The one-dimensional soft-Coulomb model of H₃⁺

Two electrons on a continuous line repel by w(r) = 1/√(r² + 1), in atomic units. Fixed nuclei of charges 1, 1 and 1 at x = −2, 0 and 2 attract each with v(x) = −1/√((x + 2)² + 1) − 1/√(x² + 1) − 1/√((x − 2)² + 1). E is the lowest singlet, and E′ the lowest triplet. Nuclear repulsion is not included.

Bounds, including those on v, orbital energies and Onsager's cost, are rounded outwards (lower ones down, upper ones up). Gaps and the percentage recovered come from the printed numbers.

Cutting the line at ±9 with Neumann conditions can only lower E, and v ≥ −0.343 outside. With one or two electrons out there, their repulsion dropped and the rest bounded as below, the energy is at least −1.673 − 0.343 = −2.016 or −2 × 0.343 = −0.686. So a lower bound for |x| < 9 holds on the whole line, up to −2.016.

At the nuclei, v(0) = −1/√5 − 1 − 1/√5 = −1.894 and v(2) = −1/√17 − 1/√5 − 1 = −1.690. Inside the cuts, orbitals 1 to 5 have energies of at least −1.673, −1.331, −0.974, −0.648, −0.481. Dropping w gives E ≥ −2 × 1.673 = −3.346.

Onsager: w is positive definite, so the two electrons with countercharges 0.5, 0.8 and 0.5 at −2, 0 and 2 have energy ≥ 0, self-terms included. In place of their repulsion, v becomes −0.5/√((x + 2)² + 1) − 0.2/√(x² + 1) − 0.5/√((x − 2)² + 1), at a cost of ½(2 + 0.5² + 0.8² + 0.5²)w(0) + 0.8w(2) + 0.25w(4) ≤ 1.989. The new levels inside the cuts give E ≥ −2 × 0.598 − 1.989 = −3.185, recovering 28% of w's effect (about 0.580).

A preliminary trial state gives E ≤ −2.76. Bazley's inequality w ≥ P[P(w + c)⁻¹P]⁻¹P − c holds for any projection P and shift c > 0. If P keeps the orbital products with energy under the cutoff −2.76 + c, all others stay at or above −2.76, and a finite matrix gives the bound. For the orbitals (1,1) alone, ⟨w⟩ ≈ 0.656 would become 1/1.6245 − 0.05 ≈ 0.566 at c = 0.05. The cutoff −2.71 keeps (1,1) and (1,2), where 1/(w + 0.05) ≈ [[1.625, 0], [0, 1.603]]. From unrounded entries and orbital energies, H becomes [[−2.780, 0], [0, −2.430]], which gives −2.780. The best trial state's main configurations in the first eight orbitals have these uncertified weights.
orbitals | energy | in that matrix's lowest state | in the best trial state
(1,1) | −2 × 1.673 = −3.346 | 1.0000 | 0.8778
(2,2) | −2 × 1.331 = −2.662 | left out | 0.0625
(1,3) | −1.673 − 0.974 = −2.647 | left out | 0.0579
(2,4) | −1.331 − 0.648 = −1.979 | left out | 0.0006
(3,3) | −2 × 0.974 = −1.948 | left out | 0.0006
(1,5) | −1.673 − 0.481 = −2.154 | left out | 0.0002
all others | – | under 0.0005 | 0.0004

Rayleigh–Ritz with walls at ±9 gives upper bounds, and gaps are relative to w's effect, 0.580.
c | cutoff | Neumann states | lower | upper | gap | time
0.05 | −2.71 | 2 | −2.780 | −2.689 | 16% | 40 ms
0.7 | −2.06 | 7 | −2.7667 | −2.7633 | 0.59% | 50 ms
1.5 | −1.26 | 22 | −2.76587 | −2.76518 | 0.12% | 50 ms
3 | 0.24 | 65 | −2.76568 | −2.76555 | 0.022% | 60 ms
10 | 7.24 | 258 | −2.7656431 | −2.7656405 | 0.00045% | 0.13 s
So −2.7656431 ≤ E ≤ −2.7656405. The trial state has ⟨w⟩ ≈ 0.494 and largest natural occupations 1.867, 0.126, 0.006, under 0.001, with 0.56, 0.88 and 0.56 electrons nearest to x = −2, 0 and 2.

The same method encloses the other state.
state | bound without w (inside the cuts) | main orbitals and weight | lower | upper | minus E
lowest triplet | −3.004 | (1,2), 97% | −2.6365925 | −2.6365891 | [0.1290480, 0.1290540]

Moving the three nuclei gives:
spacings | nuclear repulsion | that plus E | E′ − E
1, 1 | 2w(1) + w(2) = 1.8614 | [−1.54216, −1.54215] | [0.41417, 0.41419]
1.5, 1.5 | 2w(1.5) + w(3) = 1.4256 | [−1.63229, −1.63228] | [0.24102, 0.24104]
2, 2 | 2w(2) + w(4) = 1.13696282 | [−1.6286803, −1.6286776] | [0.1290480, 0.1290540]
2.5, 2.5 | 2w(2.5) + w(5) = 0.9389 | [−1.59247, −1.59246] | [0.06605, 0.06608]
3.5, 3.5 | 2w(3.5) + w(7) = 0.6909 | [−1.50419, −1.50418] | [0.01615, 0.01617]
So along this path the total has a local minimum between (1, 1) and (2, 2).